Cutting a ring of 8 sites into fragments: lower bounds in the extended Hubbard model

The eight sites have one orbital each, and the eight bonds are 1–2–…–8 and 1–8. The Hamiltonian is H = −t Σ hᵢⱼ + U Σ nᵢ↑nᵢ↓ + V Σ (nᵢ − 1)(nⱼ − 1), where hᵢⱼ = Σσ (c†ᵢσ cⱼσ + h.c.) hops along a bond. Here t = 1, U = 8 and V = 1.5 on the bonds, so energies are in units of t.

We bound E₀, the lowest energy of this finite lattice model with seven electrons, using interacting pieces of at most four sites.

Bounds are rounded outwards (lower ones down, upper ones up). Gaps and percentages come from the printed numbers.

From above, the best determinant found gives −3.308 and a Lanczos vector of spin 1/2 over 3920 determinants gives E₀ ≤ −4.551, with a hopping energy of −6.64. For a lower bound, put xᵢ = nᵢ − 1 and qᵢ = xᵢ²/2. Since Σxᵢ = −1, the on-site terms equal 8Σqᵢ − 4, and any multiple μ(Σxᵢ + 1) can be subtracted. If H is cut into pieces, E₀ is at least the sum of their lowest eigenvalues, each taken over all electron numbers N and spins S (Anderson's bound).

Start with the stars (a site and its neighbours). Each term is shared equally among those of the eight pieces that contain it. Here μ = −3, which leaves a constant of −1. Like pieces share a row.

piece | how many | N, S | energy ≥
−(1/2)(h₁₂ + h₂₃) + (8/3)(q₁ + q₂ + q₃) + x₁ + x₂ + x₃ + (3/4)(x₁x₂ + x₂x₃) | 8 | 2, 0 | −0.724

So E₀ ≥ −1 − 8×0.724 = −6.792. The pieces' ground states disagree: ⟨q₁⟩ is 0.203 in {1, 2, 8} but 0.219 in {1, 7, 8} (the symmetry-averaged trial state has 0.105). Moving a little of a term to the piece where it contributes the higher energy raises the sum.

The next table tunes the shares, then adds a free-electron piece that spans the whole graph (its minimum is −Σ|one-electron levels|), and then lets overlapping pieces trade terms Sᵢ·Sⱼ, xᵢxⱼ and longer hops that cancel in the sum. Each entry has its own tuned μ.

pieces | how many | sites in each | equal | tuned | free piece | trades | gap/hopping energy | seconds
bonds | 8 | 2 | −8.66 | −8.66 | −7.94 | −7.94 | 51% | 0.08
stars | 8 | 3 | −6.31 | −6.00 | −6.00 | −6.00 | 22% | 0.1
connected sets of four | 8 | 4 | −5.88 | −5.43 | −5.43 | −5.43 | 13% | 0.2

For the connected sets of four, the three steps remove 34%, 0% and 0% of the equal shares' gap.

Here is a whole certificate on the connected sets of four, with the shares from the column “tuned” rounded. Here μ = −2.8, which leaves a constant of −1.2. Copies are images under the symmetries of H. A piece's slack is its mean in the symmetry-averaged trial state less its bound.

piece | copies | N, S | energy ≥ | slack
−0.25(h₁₂ + h₃₄) − 0.5h₂₃ + 1.1(q₁ + q₄) + 2.9(q₂ + q₃) + 0.4(x₁ + x₄) + x₂ + x₃ + 0.45(x₁x₂ + x₃x₄) + 0.6x₂x₃ | 8 | 3, 1/2 | −0.534 | 0.115

So E₀ ≥ −1.2 − 8×0.534 = −5.472. The best entry in the table of all the cuts gives −5.43 ≤ E₀ ≤ −4.551.